2 + 7 unequal charges on the sphere S² with the Coulomb repulsion 1/r

9 classical particles lie on the unit sphere in ℝ³: 2 of kind A with charge q = 1 and 7 of kind B with charge q = 6. A pair at chord distance r has the energy qq′ times 1/r. Enclose the lowest total energy E₀.

Bounds are rounded outwards (lower ones down, upper ones up). Unless stated otherwise, gaps come from the printed bounds, and shares of the gap are rounded so that they add up.

With t = x·y = 1 − r²/2, two unit charges have f(t) = 1/(2 − 2t)^(1/2). The zonal polynomials of S² are P₁ = t, P₂ = (3t² − 1)/2, P₃ = (5t³ − 3t)/2, P₄ = (35t⁴ − 30t² + 3)/8, … By the addition theorem, Σ_ij z_i z_j P_k(t_ij) ≥ 0 for any weights z.

First take z = q. Then any h = Σ c_k P_k ≤ f with c₁, c₂, … ≥ 0 gives E₀ ≥ [1936c₀ − 254h(1)]/2, as Σq = 44 and Σq² = 254. That is the Delsarte–Yudin problem for M = 968/127 ≈ 7.622 equal particles. If their low multipoles vanished, a particle's partners would have Σ t^j = M⟨t^j⟩ − 1, with the uniform average ⟨t^j⟩, that is −1, 1.5407, −1, 0.5244, … The best h of degree m touches f at the nodes t of their Gauss or Radau rule, with weights w, and proves 127 Σ w f. The table uses the unrounded t and w.
m | t (w) | f(t) | lower bound
1 | −0.151 (6.62) | 0.6591 | 554.2
2 | −1 (1.49), 0.096 (5.13) | 0.5000, 0.7438 | 579.28
3 | −0.751 (2.44), 0.199 (4.18) | 0.5344, 0.7900 | 585.19

A single h touches f at the same t for all pairs, whatever their charges. Instead give pairs of the kinds a and b their own h_ab = c_ab + Σ G_k[a, b] P_k ≤ f. If the matrices G_k are positive semidefinite, each multipole term T_k = ½ Σ_ij q_i q_j G_k[a_i, a_j] P_k(t_ij) is nonnegative, and E is a constant plus Σ_pairs qq′(f − h_ab) + Σ T_k. A certificate of degree 3, checked in interval arithmetic, is
h_AA = 0.799 + 0.645 P₁ + 0.432 P₂ + 0.321 P₃
h_AB = 0.8218 + 0.526 P₁ + 0.275 P₂ + 0.116 P₃
h_BB = 0.7934 + 0.43 P₁ + 0.176 P₂ + 0.042 P₃
The G_k pass an exact positivity test, with determinants 0.00067, 0.00041, 2.6×10⁻⁵. The constant is qq′c_ab for each pair, less ½q² Σ_k G_k[a, a] for each particle:
E₀ ≥ 1 × 0.799 + 84 × 0.8218 + 756 × 0.7934 − 1 × 1.398 − 126 × 0.648 = 586.5946.

Semidefinite programs give the best certificates. The middle columns are the dual optimum's nearest shell with at least 0.05 partners, as t (partners), and are uncertified.
degree | A around A | A around B | B around B | lower bound | seconds
1 | 0.087 (1) | −0.031 (2) | −0.165 (6) | 554.5 | 0.06
2 | 0.451 (1) | 0.285 (1.49) | 0.072 (4.68) | 579.96 | 0.09
3 | 0.714 (1) | 0.485 (1.02) | 0.156 (3.96) | 586.73 | 0.1
4 | 0.768 (0.16) | 0.495 (1.07) | 0.154 (3.95) | 586.79 | 0.1
7 | −0.397 (1) | 0.495 (1.07) | 0.17 (3.76) | 587.103 | 0.2
14 | −0.403 (1) | 0.499 (1.06) | 0.169 (3.77) | 587.107 | 0.4

The best of 800 numerical descents (point group C2v) has its nearest pairs in these ranges (up to four in a row).
pairs | t (partners) | energy of all such pairs
A around A | −0.38 (1) | 0.601
A around B | 0.48 to 0.44 (1.14), −0.56 (0.29), −0.71 (0.57) | 66.035
B around B | 0.27 to 0.21 (2.57), 0.11 (0.57), −0.03 (0.57), −0.57 (1.14) | 521.166
So 587.107 ≤ E₀ ≤ 587.802. Relative to the correlation energy (the 253.2 saved over random positions), the gap is 1.0% with a single h of degree 3, and with matrices 13% at degree 1, 3.1% at 2, 0.42% at 3, 0.40% at 4, 0.28% at 7 and 0.27% at 14.

From unrounded values, the last gap comes from f − h on BB pairs (28%), T₃ (27%), T₆ (16%), T₂ (13%) and other terms, each no larger (16% in all). In the degree-14 certificate, the top eigenvectors of G₁, G₂, …, times the charges, weight a B 4.78, 3.86, 1.96, 0.39 times as much as an A, against the charge ratio 6.